A waveguide of width 4 with one bulge

x | 0 | 2 | 5 | 8 | 10 | 12 | 13 | 15 | 17 | 18
ceiling | 4 | 5 | 6 | 8 | 7 | 7 | 6 | 5 | 3 | 4
floor | 0 | 0 | 0 | 0 | 0 | 0 | 0 | 0 | 0 | 0

Two hard walls run straight between these heights, and level beyond them. Bound the eigenvalues λₙ of −∇² below the continuum.

Bounds are rounded outwards (lower ones down, upper ones up), and all levels with the potential V are rounded down. Gaps and percentages come from the printed numbers.

The continuum's edge is π²/16 = 0.6168503. A cross-section of width w costs at least V = π²/w², so the lowest level of −f″ + Vf is a lower bound. Trial states f(x) times the local transverse ground state instead see W = V + (π²(a² + ab + b²)/3 + (a − b)²/4)/w², where a and b are the floor's and ceiling's slopes. So every level of −f″ + Wf is an upper bound (Born–Huang).

x | w | a, b | Ww²
0 to 2 | 4 to 5 | 0, 1/2 | 13π²/12 + 1/16 = 10.75
2 to 5 | 5 to 6 | 0, 1/3 | 28π²/27 + 1/36 = 10.26
5 to 8 | 6 to 8 | 0, 2/3 | 31π²/27 + 1/9 = 11.44
8 to 10 | 8 to 7 | 0, −1/2 | 13π²/12 + 1/16 = 10.75
10 to 12 | 7 | 0, 0 | π² = 9.870
12 to 13 | 7 to 6 | 0, −1 | 4π²/3 + 1/4 = 13.41
13 to 15 | 6 to 5 | 0, −1/2 | 13π²/12 + 1/16 = 10.75
15 to 17 | 5 to 3 | 0, −1 | 4π²/3 + 1/4 = 13.41
17 to 18 | 3 to 4 | 0, 1 | 4π²/3 + 1/4 = 13.41

At the energy edge − κ², the solution that decays on the left starts with f′/f = κ. By Sturm, a level lies lower exactly if f has a node or ends with f′/f < −κ. In unit steps, integrate with each step's least V at κ = 0.62, and with its largest W at κ = 0.57. The integration carries unrounded values.

to x | w there | least V | f′/f | largest W | f′/f
1 | 9/2 | 0.487 | 0.544 | 0.672 | 0.603
2 | 5 | 0.395 | 0.460 | 0.531 | 0.529
3 | 16/3 | 0.347 | 0.395 | 0.411 | 0.426
4 | 17/3 | 0.307 | 0.338 | 0.361 | 0.348
5 | 6 | 0.274 | 0.284 | 0.320 | 0.279
6 | 20/3 | 0.222 | 0.213 | 0.318 | 0.239
7 | 22/3 | 0.184 | 0.134 | 0.257 | 0.164
8 | 8 | 0.154 | 0.047 | 0.213 | 0.071
9 | 15/2 | 0.154 | −0.031 | 0.191 | −0.031
10 | 7 | 0.175 | −0.092 | 0.219 | −0.109
11 | 7 | 0.201 | −0.137 | 0.201 | −0.228
12 | 7 | 0.201 | −0.195 | 0.201 | −0.420
13 | 6 | 0.201 | −0.282 | 0.372 | −0.577
14 | 11/2 | 0.274 | −0.333 | 0.356 | −1.182
15 | 5 | 0.326 | −0.357 | 0.430 | node
16 | 4 | 0.395 | −0.308 | 0.838 | –
17 | 3 | 0.617 | 0.047 | 1.490 | –
18 | 4 | 0.617 | 0.373 | 1.490 | –

The first ends above −0.62 with no node, so no level is below 0.2324. The second has a node, so λ₁ ≤ 0.2920. These and finer steps give these levels, where with V only the first is a bound:

step | levels with V | with W
1 | 0.2338, 0.3764, 0.5171 | 0.2870, 0.4590, 0.61560
1/4 | 0.2435, 0.3940, 0.5421 | 0.2732, 0.4377, 0.5938
1/32 | 0.2466, 0.3994, 0.5495 | 0.2695, 0.4319, 0.5867

Cutting off a lead 1.5 widths down with a Robin wall of coefficient κ leaves a tail that costs at least its threshold minus κ². So λₙ is at least the smaller of that and the cut region's n-th level, which finite elements bound by Lehmann–Goerisch. The same functions, with tails that decay at the rate κ, give upper bounds. Binding is the edge minus the upper bound.

n | κ | lower | upper | binding/edge | gap/binding
1 | 0.5972 | 0.260069 | 0.260070 | 57.8% | 0.00028%
2 | 0.4416 | 0.421755 | 0.421758 | 31.6% | 0.0015%
3 | 0.2165 | 0.569916 | 0.569924 | 7.61% | 0.017%

Neumann cuts at x = 0 and 18 leave level 4 at or above 0.7283, so exactly three levels lie below the edge. Of the binding energies of the first three, in steps of 1/32, V gives 104%, 111% and 144%, and W gives 97%, 95% and 64%.